A sum of squares for the transverse-field Ising model on a graph of six sites and nine bonds

Each site has a spin ½ with Pauli matrices X, Y, Z, and a string is a product of these. Enclose the lowest eigenvalue E₀ of
  (a) H = −Z₁Z₂ − Z₁Z₃ − Z₂Z₃ − Z₂Z₄ − Z₂Z₅ − Z₂Z₆ − Z₃Z₄ − Z₃Z₅ − Z₃Z₆ − 2X₁ − 2X₂ − 2X₃ − 2X₄ − 2X₅ − 2X₆
  (b) H = Z₁Z₂ + Z₁Z₃ + Z₂Z₃ + Z₂Z₄ + Z₂Z₅ + Z₂Z₆ + Z₃Z₄ + Z₃Z₅ + Z₃Z₆ − X₁ − X₂ − X₃ − X₄ − X₅ − X₆

Bounds are rounded outwards (lower ones down, upper ones up). Unless stated otherwise, percentages come from the rounded numbers as printed.

(a) Giving each term its own lowest eigenvalue, E₀ ≥ −21. The aim is to write the energy as a constant plus squares A†A, whose means cannot be negative. H is unchanged by the site permutations (1 4 5 6), (1 4) and (2 3). Average the ground state over the group that these generate, and write ≃ between operators that then have equal means. Then H ≃ −8Z₁Z₂ − Z₂Z₃ − 8X₁ − 4X₂. In A†A, two strings with real coefficients leave a cross term only if they commute, and a relative factor i reverses that. Take
  A₁ = 2 − Z₃Z₅ + Z₃Z₆ − 3X₃ − iZ₁Y₃ − iZ₂Y₃ − iY₃Z₄ − iZ₃Y₆
    A₁†A₁ = 19 − 4Z₃Z₅ + 4Z₃Z₆ − 12X₃ − 2Z₅Z₆ + 2Z₁X₃Z₅ + 2Z₂X₃Z₅ + 2X₃Z₄Z₅ − 2Z₁X₃Z₆ − 2Z₂X₃Z₆ − 2X₃Z₄Z₆ − 2X₆ − 6Z₁Z₃ − 6Z₂Z₃ − 6Z₃Z₄ + 6Y₃Y₆ + 2Z₁Z₂ + 2Z₁Z₄ + 2Z₂Z₄ ≃ 19 − 8Z₁Z₂ − 12X₂ − 2X₁ − 6Z₂Z₃ + 6Y₁Y₂
  A₂ = 6Z₂ + Z₃ − 10Z₆ − 2iY₂ + 9iY₆
    A₂†A₂ = 222 + 12Z₂Z₃ − 120Z₂Z₆ − 24X₂ − 20Z₃Z₆ − 180X₆ − 36Y₂Y₆ ≃ 222 + 12Z₂Z₃ − 140Z₁Z₂ − 24X₂ − 180X₁ − 36Y₁Y₂
Let W = 6A₁†A₁ + A₂†A₂, and compare it with the energy term by term:
operator | coefficient in W | in 24H
Z₁Z₂ | 6·(−8) − 140 = −188 | −192
Z₂Z₃ | 6·(−6) + 12 = −24 | −24
X₁ | 6·(−2) − 180 = −192 | −192
X₂ | 6·(−12) − 24 = −96 | −96
Y₁Y₂ | 6·6 − 36 = 0 | 0
1 | 6·19 + 222 = 336 | 0
So 24H ≃ W − 336 − 4Z₁Z₂. As ⟨W⟩ ≥ 0 and no string's mean exceeds 1 in size, E₀ ≥ (−336 − 4)/24 = −85/6 ≥ −14.1667.

For an upper bound, take these blocks side by side (unnormalized, with Z = 1 on ↑):
  |↑⟩ + 2|↓⟩ on site 1, with ⟨X₁⟩ = 4/5, ⟨Z₁⟩ = −3/5
  |↑↑⟩ + 2|↑↓⟩ + 3|↓↑⟩ + 7|↓↓⟩ on sites 2 and 4, with ⟨X₂⟩ = 34/63, ⟨Z₂⟩ = −53/63, ⟨X₄⟩ = 46/63, ⟨Z₄⟩ = −43/63, ⟨Z₂Z₄⟩ = 37/63
  |↑↑⟩ + 2|↑↓⟩ + 3|↓↑⟩ + 7|↓↓⟩ on sites 3 and 6, with ⟨X₃⟩ = 34/63, ⟨Z₃⟩ = −53/63, ⟨X₆⟩ = 46/63, ⟨Z₆⟩ = −43/63, ⟨Z₃Z₆⟩ = 37/63
  |↑⟩ + 2|↓⟩ on site 5, with ⟨X₅⟩ = 4/5, ⟨Z₅⟩ = −3/5
A term's mean is the product of its parts' means in the blocks. This gives ⟨H⟩ = −(−3/5)·(−53/63) − (−3/5)·(−53/63) − (−53/63)·(−53/63) − 37/63 − (−53/63)·(−3/5) − (−53/63)·(−43/63) − (−53/63)·(−43/63) − (−53/63)·(−3/5) − 37/63 − 2·(4/5) − 2·(34/63) − 2·(34/63) − 2·(46/63) − 2·(4/5) − 2·(46/63) ≤ −13.3291.

Hence −14.1667 ≤ E₀ ≤ −13.3291, a gap of 6.3% of the trial energy's depth below the spectrum's mean (at 0). Numerically (uncertified) E₀ ≈ −13.8180, so the upper bound has 58% of the slack. Of the unrounded lower bound's slack in the ground state, in shares rounded to add up, the squares in turn hold 55%, 20%, and the leftover terms 25%.

(b) Term by term, E₀ ≥ −15. Average as before. Then H ≃ 8Z₁Z₂ + Z₂Z₃ − 4X₁ − 2X₂. Take
  A₁ = 8 + 5Z₃Z₄ + 4Z₃Z₅ − 9X₃ + 2iZ₁Y₃ − 2iZ₂Y₃ + 2iZ₃Y₆ + 2Z₄Z₅
    A₁†A₁ = 202 + 96Z₃Z₄ + 84Z₃Z₅ − 144X₃ + 72Z₄Z₅ + 20Z₁X₃Z₄ − 20Z₂X₃Z₄ + 16Z₁X₃Z₅ − 16Z₂X₃Z₅ + 36Z₁Z₃ − 36Z₂Z₃ − 36Y₃Y₆ − 36X₃Z₄Z₅ − 8Z₁Z₂ ≃ 202 + 208Z₁Z₂ − 144X₂ + 72Z₁Z₄ − 36Z₁Z₂X₃ − 36Z₂Z₃ − 36Y₁Y₂
  A₂ = 9 + 4Z₁Z₂ + 4Z₁Z₃ − 5X₁ − iZ₁Y₂ + iZ₂Y₃ − Z₁Z₄
    A₂†A₂ = 141 + 72Z₁Z₂ + 72Z₁Z₃ − 90X₁ − 18Z₁Z₄ + 32Z₂Z₃ − 8X₂ − 8Z₂Z₄ + 8Z₁Z₂X₃ − 8Z₃Z₄ + 10Y₁Y₂ ≃ 141 + 128Z₁Z₂ − 90X₁ − 18Z₁Z₄ + 32Z₂Z₃ − 8X₂ + 8Z₁Z₂X₃ + 10Y₁Y₂
Let W = A₁†A₁ + 4A₂†A₂:
operator | in W | in 90H
Z₁Z₂ | 208 + 4·128 = 720 | 720
Z₂Z₃ | −36 + 4·32 = 92 | 90
X₁ | 4·(−90) = −360 | −360
X₂ | −144 + 4·(−8) = −176 | −180
Z₁Z₄ | 72 + 4·(−18) = 0 | 0
Z₁Z₂X₃ | −36 + 4·8 = −4 | 0
Y₁Y₂ | −36 + 4·10 = 4 | 0
1 | 202 + 4·141 = 766 | 0
So 90H ≃ W − 766 − 2Z₂Z₃ − 4X₂ + 4Z₁Z₂X₃ − 4Y₁Y₂. Thus E₀ ≥ (−766 − 2 − 4 − 4 − 4)/90 = −26/3 ≥ −8.6667.

For an upper bound, take these blocks side by side:
  |↑⟩ + 4|↓⟩ on site 1, with ⟨X₁⟩ = 8/17, ⟨Z₁⟩ = −15/17
  5|↑↑⟩ + |↑↓⟩ + |↓↑⟩ on sites 2 and 3, with ⟨X₂⟩ = ⟨X₃⟩ = 10/27, ⟨Z₂⟩ = ⟨Z₃⟩ = 25/27, ⟨Z₂Z₃⟩ = 23/27
  |↑⟩ + 4|↓⟩ on site 4, with ⟨X₄⟩ = 8/17, ⟨Z₄⟩ = −15/17
  |↑⟩ + 4|↓⟩ on site 5, with ⟨X₅⟩ = 8/17, ⟨Z₅⟩ = −15/17
  |↑⟩ + 4|↓⟩ on site 6, with ⟨X₆⟩ = 8/17, ⟨Z₆⟩ = −15/17
This gives ⟨H⟩ = (−15/17)·(25/27) + (−15/17)·(25/27) + 23/27 + (25/27)·(−15/17) + (25/27)·(−15/17) + (25/27)·(−15/17) + (25/27)·(−15/17) + (25/27)·(−15/17) + (25/27)·(−15/17) − 8/17 − 10/27 − 10/27 − 8/17 − 8/17 − 8/17 = −1271/153 ≤ −8.3071.

Hence −8.6667 ≤ E₀ ≤ −8.3071, a gap of 4.3% of the trial energy's depth below the spectrum's mean (at 0). Numerically E₀ ≈ −8.4273, so the lower bound has 67% of the slack. The squares hold 34%, 25%, and the leftover terms 41%.